How much frustration a ferromagnet on the doubled hexagonal close-packed lattice survives, J = (J₁, −0.25, −1)

Spins 1/2 sit on the infinite doubled hexagonal close-packed lattice (two copies, or layers, joined site by site). Its 3D cell has four sites (A1 to A4), and A1(1,0,0) is A1 shifted by (1,0,0) cells. Each cell's 26 bonds form three symmetry classes:
class 1, J₁ > 0: A1–A1(1,0,0), A1–A1(0,1,0), A1–A1(1,1,0), A2–A2(1,0,0), A2–A2(0,1,0), A2–A2(1,1,0), A3–A3(1,0,0), A3–A3(0,1,0), A3–A3(1,1,0), A4–A4(1,0,0), A4–A4(0,1,0), A4–A4(1,1,0) (in a layer, making sheets)
class 2, J₂ = −0.25: A1–A3, A1–A3(−1,0,0), A1–A3(0,1,0), A1–A3(0,0,−1), A1–A3(−1,0,−1), A1–A3(0,1,−1), A2–A4, A2–A4(−1,0,0), A2–A4(0,1,0), A2–A4(0,0,−1), A2–A4(−1,0,−1), A2–A4(0,1,−1) (in a layer, making separate nets)
class 3, J₃ = −1: A1–A2, A3–A4 (rungs, making dimers)
H = Σ J Sᵢ·Sⱼ counts each bond once, with ħ = 1. Bound J₁*, the largest J₁ at which the fully polarized state is a ground state.

Bounds are rounded outwards (lower ones down, upper ones up). Gaps come from the printed bounds.

Let p₁, p₂, p₃ average the singlet projector Π = 1/4 − S·S by class. A cell's energy exceeds the polarized state's by −12J₁p₁ + 3p₂ + 2p₃. Three spins obey aΠ₁₂ + bΠ₂₃ ≥ Π₁₃/(1/a + 1/b) for a, b > 0, like conductances in series. The path A1–A3–A1(1,0,0) spans a class-1 bond. Sharing each ferromagnetic coupling among that path's symmetry copies gives 1/8 to each of its two class-2 bonds. So J₁* ≥ 1/(2 × 8) = 1/16.

To test magnons of long wavelength, tilt the spins by small angles proportional to u = 0, 0, 1, 1 on A1, A2, A3, A4, growing by 3, 0 and 0 per cell along the axes. A bond's Π is then proportional to (Δu)², and by class Σ(Δu)² is 8 × 3² = 72, 8 × 1² + 4 × 2² = 24 and 0. So J₁* ≤ (0.25 × 24)/72 = 1/12 < 0.084.

A search for compact bound states of two, three or four magnons found none that beats one magnon.

Spread the coefficients of −12J₁p₁ + 3p₂ + 2p₃ over a cluster to make an operator W, perhaps with added terms whose weights cancel over equivalent places. If W ≥ 0, then summing its symmetry copies shows that no state lies below the polarized one, so J₁* ≥ J₁. Here is one of 10 clusters tried with tuned weights, the best trade-off of bound and simplicity in its size range:
I, a tetrahedron with one of its 29 neighbours: A1, A3, A3(−1,0,0), A3(0,1,0), A2
The table has the best J₁ at which a search by Newton's method certified each, to 0.001, with the number of free weights in brackets.
cluster | sites | equal weights | tuned weights | added pair terms | added four-site terms | gap relative to 0.084 | seconds
I | 5 | 0.083 | none free | none free | none free | 1.2% | <0.1

At J₁ = 0.083, number the sites of I from 1 to 5 and share out these weights evenly:
Π, class 1, total −0.996: −0.996 over 2–3, 2–4, 3–4
Π, class 2, total 3: 3 over 1–2, 1–3, 1–4
Π, class 3, total 2: 2 over 1–5
Interval Cholesky factorization proves W ≥ 0.0019 outside the polarized multiplet, where it vanishes, so J₁* ≥ 0.083.

So 0.083 ≤ J₁* ≤ 0.084. The two sides are only 0.001 apart.